Ising model on the honeycomb lattice, with J₁, J₃, J₄, J₅, J₆ and h

The infinite honeycomb lattice consists of the integer points (x, y) with x − y not divisible by 3, with metric R² = x² + xy + y². Each site has a spin σ = ±1, and H = Σ J σᵢσⱼ − Σ h σᵢ, counting each pair once, with couplings labelled by symmetry class.

class | R² | example | pairs per site
1 | 1 | (1,0) to (0,1) | 3/2
3 | 4 | (−1,0) to (1,0) | 3/2
4 | 7 | (−2,0) to (0,1) | 3
5 | 9 | (−2,0) to (1,0) | 3
6 | 12 | (−2,0) to (0,2) | 3

Bound the ground-state energy per site, E₀, for (J₁, J₃, J₄, J₅, J₆, h) = (6, −2, −1, −1, 1, 5) and (20, −4, 3, 3, 4, 52).

With spatial averages M = ⟨σ⟩ and C = ⟨σᵢσⱼ⟩, the energy per site is E = (3/2)J₁C₁ + (3/2)J₃C₃ + 3J₄C₄ + 3J₅C₅ + 3J₆C₆ − hM. An inequality that holds in every state of a small cluster can be averaged over all the cluster's symmetry images. That makes it a linear constraint on these moments in any configuration, periodic or not. Below, a, b, c, … are the values on a cluster's sites, in order, and brackets give the classes of their pairs. Each step adds a constraint that the last optimum violates, and minimizes E again. The steps were picked from a wider search, with the final certificate known.

For (6, −2, −1, −1, 1, 5), E = −5M + 9C₁ − 3C₃ − 3C₄ − 3C₅ + 3C₆. Term by term, E ≥ −26 at the moments (M, C₁, C₃, C₄, C₅, C₆) = (1, −1, 1, 1, 1, −1).
On the pair a (−2,0), b (0,2) [in class 6], L₁ = ⟨(1−a)(1−b)⟩ = 1 − 2M + C₆ ≥ 0. It was −2 at the last optimum; now linear programming gives E ≥ −21 at (0, −1, 1, 1, 1, −1).
On the straight row a (−1,0), b (1,0), c (2,0) [bc in class 1; ab in 3; ac in 5], ⟨(b+c−a)²⟩ = 3 + 2C₁ − 2C₃ − 2C₅ ≥ 1, as the sum is odd, so L₂ = 1 + C₁ − C₃ − C₅ ≥ 0. It was −2; now E ≥ −15 at (0, −1, 1, 1, −1, −1).
On (1,−1), (−2,0), (0,2) [ab, ac in 4; bc in 6], (b+c−a)² ≥ 1 gives L₃ = 1 − 2C₄ + C₆ ≥ 0. It was −2; now E ≥ −14 at (1, −1, 1, 1, −1, 1).
On (1,0), (0,1) [in class 1], L₄ = ⟨(1−a)(1−b)⟩ = 1 − 2M + C₁ ≥ 0. It was −2; now E ≥ −12 at (0, −1, 1, 0, −1, −1).
On (2,−2), (−2,0), (0,2) [all pairs in class 6], (a+b+c)² ≥ 1 gives L₅ = 1 + 3C₆ ≥ 0. It was −2; now E ≥ −11 at (0, −1, 1, 1/3, −1, −1/3).
On the centred triangle a (3,−2), b (−1,0), c (1,0), d (1,2) [ac, bc, cd in 3; ab, ad, bd in 6], ⟨(a+b−c+d−1)²⟩ = 5 − 4M − 6C₃ + 6C₆ ≥ 1, so L₆ = 2 − 2M − 3C₃ + 3C₆ ≥ 0. It was −2, but (0, −1, 1/3, 1/3, −1/3, −1/3) still reaches −11.
On a (1,0), b (2,0), c (−1,1), d (0,1), e (2,1), f (0,2), g (1,2), add these lines, whose means follow the arrows:
  −(a + b + d + e + f + g) → −6M
  7(be + eg) + 6cd + ab + ad + df + fg → 24C₁
  ag + bf − 5de → −3C₃
  −6(bc + cg) → −12C₄
  −6ce → −6C₅
  7bg + ae + af + ef − 5(bd + dg) → 0, in a further class 2, with R² = 3
Over 2⁷ states the least sum is −15, so L₇ = 5 − 2M + 8C₁ − C₃ − 4C₄ − 2C₅ ≥ 0. It was −4; now E ≥ −8 at (1/3, −1/3, 1/9, 1/9, 5/9, −1/3).
On a (−2,0), b (−1,0), c (1,0), d (−3,1), e (0,1), f (0,2), g (−1,3), add:
  −(a + d + f + g) → −4M
  3ad + 2(ab + ce) + fg → 8C₁
  −2bc → −2C₃
  −2ae → −2C₄
  −2(ac + de) → −4C₅
  af + dg → 2C₆
  2bd − 2be → 0, in class 2
  ag + df − 2cd → 0, in a further class 7, with R² = 13
Over 2⁷ states the least sum is −6, so L₈ = 3 − 2M + 4C₁ − C₃ − C₄ − 2C₅ + C₆ ≥ 0. It was −2/3; now E ≥ −23/3 at (0, −1, 1/3, −5/9, −5/9, −1/3).
On a (2,−2), b (1,−1), c (−2,0), d (−1,0), e (1,0), f (0,1), g (0,2), add:
  d − (a + b + e + f + g) → −4M
  2(be + ef) + ab + cd + fg → 7C₁
  −2de → −2C₃
  af + bg − (ad + bc + cf + dg) → −2C₄
  −ce → −C₅
  ag → C₆
  2bf + ae + eg − 2(bd + df) → 0, in class 2
Over 2⁷ states the least sum is −5, so L₉ = 5 − 4M + 7C₁ − 2C₃ − 2C₄ − C₅ + C₆ ≥ 0. It was −4/3; now E ≥ −22/3 at (1/3, −1/3, 1/9, 1/3, 1/9, −1/3).
The certificate is E + 22/3 = (1/4)L₄ + (5/24)L₅ + (3/8)L₆ + (3/8)L₇ + L₈ + (1/4)L₉, in which no term is negative. From above, a search of periodic cells suggests σ = −1 only at (0,−1), (2,0), (0,1), (1,3), with periods (3,−3), (3,3) (12-site cell). Per cell 12 of 18, 8 of 18, 12 of 36, 16 of 36 and 24 of 36 pairs are antiparallel, which matches the optimum, so E₀ = −22/3.
Relative to the ordering energy (a uniformly random configuration’s energy minus this one’s), 22/3, the gap went 255%, 186%, 105%, 91%, 64%, 50%, 50%, 9.1%, 4.5%, 0, and dropping one constraint reopens it to 4.0% (L₅), 4.5% (L₆), 1.3% (L₇), 9.1% (L₈) or 4.5% (L₉). Dropping just L₄ costs nothing. For general couplings the multipliers are (3J₃ + 3h − 3J₁ − 8J₄ − 2J₅)/4 on L₄, (3J₁ + 11J₃ + 10J₅ + 24J₆ − h)/24 on L₅, (h − 3J₁ − 3J₃ − 8J₄ − 2J₅)/8 on L₆, (J₃ + h − 3J₁ − 16J₄ − 2J₅)/8 on L₇, J₄ − 2J₅ on L₈ and (3J₁ − J₃ + 8J₄ + 6J₅ − h)/4 on L₉. Varying J₆ alone, the proof holds for J₆ ≥ 19/24.

For (20, −4, 3, 3, 4, 52), E = −52M + 30C₁ − 6C₃ + 9C₄ + 9C₅ + 12C₆. With L₁ to L₉, E ≥ −54 at (0, −1, 1/3, −1, −1, −1/3).
On a (0,1), b (3,1), c (0,2), d (0,4) [ac in 1; cd in 3; bc in 4; ab, ad, bd in 5], ⟨(a+b+c+d−1)²⟩ = 5 − 8M + 2C₁ + 2C₃ + 2C₄ + 6C₅ ≥ 1, so L₁₀ = 2 − 4M + C₁ + C₃ + C₄ + 3C₅ ≥ 0. It was −8/3; now E ≥ −87/2 at (1/8, −3/4, 1/4, −1, 0, −1/3).
On a (2,−2), b (1,−1), c (−1,0), d (1,0), e (2,0), f (0,1), g (0,2), add:
  8c − 8(a + b + d + f + g) → −32M
  9(ab + fg) + 7(bd + df) + 2de → 34C₁
  −2(ae + eg) − 8cd → −12C₃
  7(af + bg) − 8(ac + cg) → −2C₄
  8ag → 8C₆
  6(ad + bf + dg) − (be + ef) − 8(bc + cf) → 0, in class 2
Over 2⁷ states the least sum is −28, so L₁₁ = 14 − 16M + 17C₁ − 6C₃ − C₄ + 4C₆ ≥ 0. It was −31/12; now E ≥ −1358/33 at (8/33, −17/33, 17/99, −1, 31/297, −1/3).
On a (1,−1), b (−1,0), c (1,0), d (2,0), e (−1,1), f (−2,2), g (0,2), k (1,2), add:
  −a − 2(c + d + k) − 3b − 4(e + f) → −18M
  3(be + ef) + 2(ac + cd + gk) → 12C₁
  −(bc + dg + fg) − 2ck → −5C₃
  2(cf + ek) + bg + de − ag → 5C₄
  af + fk − ak → C₅
  3bk + 2df → 5C₆
  2bf + ad + ce − (ab + dk) − 2cg → 0, in class 2
Over 2⁸ states the least sum is −12, so L₁₂ = 12 − 18M + 12C₁ − 5C₃ + 5C₄ + C₅ + 5C₆ ≥ 0. It was −1772/297; now E ≥ −4206/127 at (75/254, −52/127, 52/381, 62/381, −30/127, −1/3).
On a (2,−2), b (−2,0), c (−1,0), d (1,0), e (2,0), f (0,1), g (−2,2), k (0,2), add:
  g − (a + e) − 2c − 3(f + k) − 4d − 5b → −18M
  3fk + 2(bc + de + df) → 9C₁
  2cd − (ae + bg + ek + gk) → −2C₃
  3bf + af → 4C₄
  4bd + 2ce → 6C₅
  3bk + ab + ak + eg → 6C₆
  2dk − (ef + fg) → 0, in class 2
  be − ag → 0, in a further class 8, with R² = 16
Over 2⁸ states the least sum is −11, so L₁₃ = 11 − 18M + 9C₁ − 2C₃ + 4C₄ + 6C₅ + 6C₆ ≥ 0. It was −132/127; now E ≥ −229/7 at (1/14, −6/7, −13/21, −8/21, 1/21, −1/3).
On a (2,−2), b (0,−1), c (−2,0), d (−1,0), e (1,0), f (2,0), g (0,1), k (−2,2), l (0,2), add:
  k − (a + b + e + f + g) − 2l − 3(c + d) → −12M
  3cd + bd + ef + gl → 6C₁
  de − (ck + kl) → −C₃
  2dl + ad + ag + cg → 5C₄
  bl + ce + df → 3C₅
  2cl + ac + al → 4C₆
  bc + dg − (dk + gk) → 0, in class 2
  cf − ak → 0, in class 8
Over 2⁹ states the least sum is −7, so L₁₄ = 7 − 12M + 6C₁ − C₃ + 5C₄ + 3C₅ + 4C₆ ≥ 0. It was −31/21; now E ≥ −127/4 at (1/4, −1/2, 1/4, 0, −1/4, 0).
The certificate is E + 127/4 = (4859/704)L₄ + (7/176)L₁₀ + (141/352)L₁₁ + (51/352)L₁₂ + (695/704)L₁₃ + (15/16)L₁₄. Take σ = −1 only at (2,−2), (0,−1), (−2,0), (2,0), (4,0), (0,1), (5,1), (−2,2), (1,2), (3,2), (−1,3), (0,4), with periods (4,4), (−4,8) (32-site 4×4 cell). Per cell 36 of 48, 18 of 48, 48 of 96, 60 of 96 and 48 of 96 pairs are antiparallel, which matches the optimum, so E₀ = −127/4.
Relative to the ordering energy, 127/4, the gap went 70%, 37%, 30%, 4.3%, 3.0%, 0, and dropping one constraint reopens it to 9.6% (L₄), 0.20% (L₁₀), 0.45% (L₁₁), 0.44% (L₁₂), 2.4% (L₁₃) or 3.0% (L₁₄). The simpler choice of σ = −1 only at (0,−1), (5,0), (0,1), (2,1), (1,3), (1,5), with periods (3,3), (−3,6) (18-site 3×3 cell) has moments (1/3, −1/3, 5/9, 1/9, −1/3, 1/9), so the certificate's nonzero term is L₁₄ = 4/9, and it lies (15/16)·(4/9) = 5/12 above the lower bound.

The searches whose results were kept took 3 s.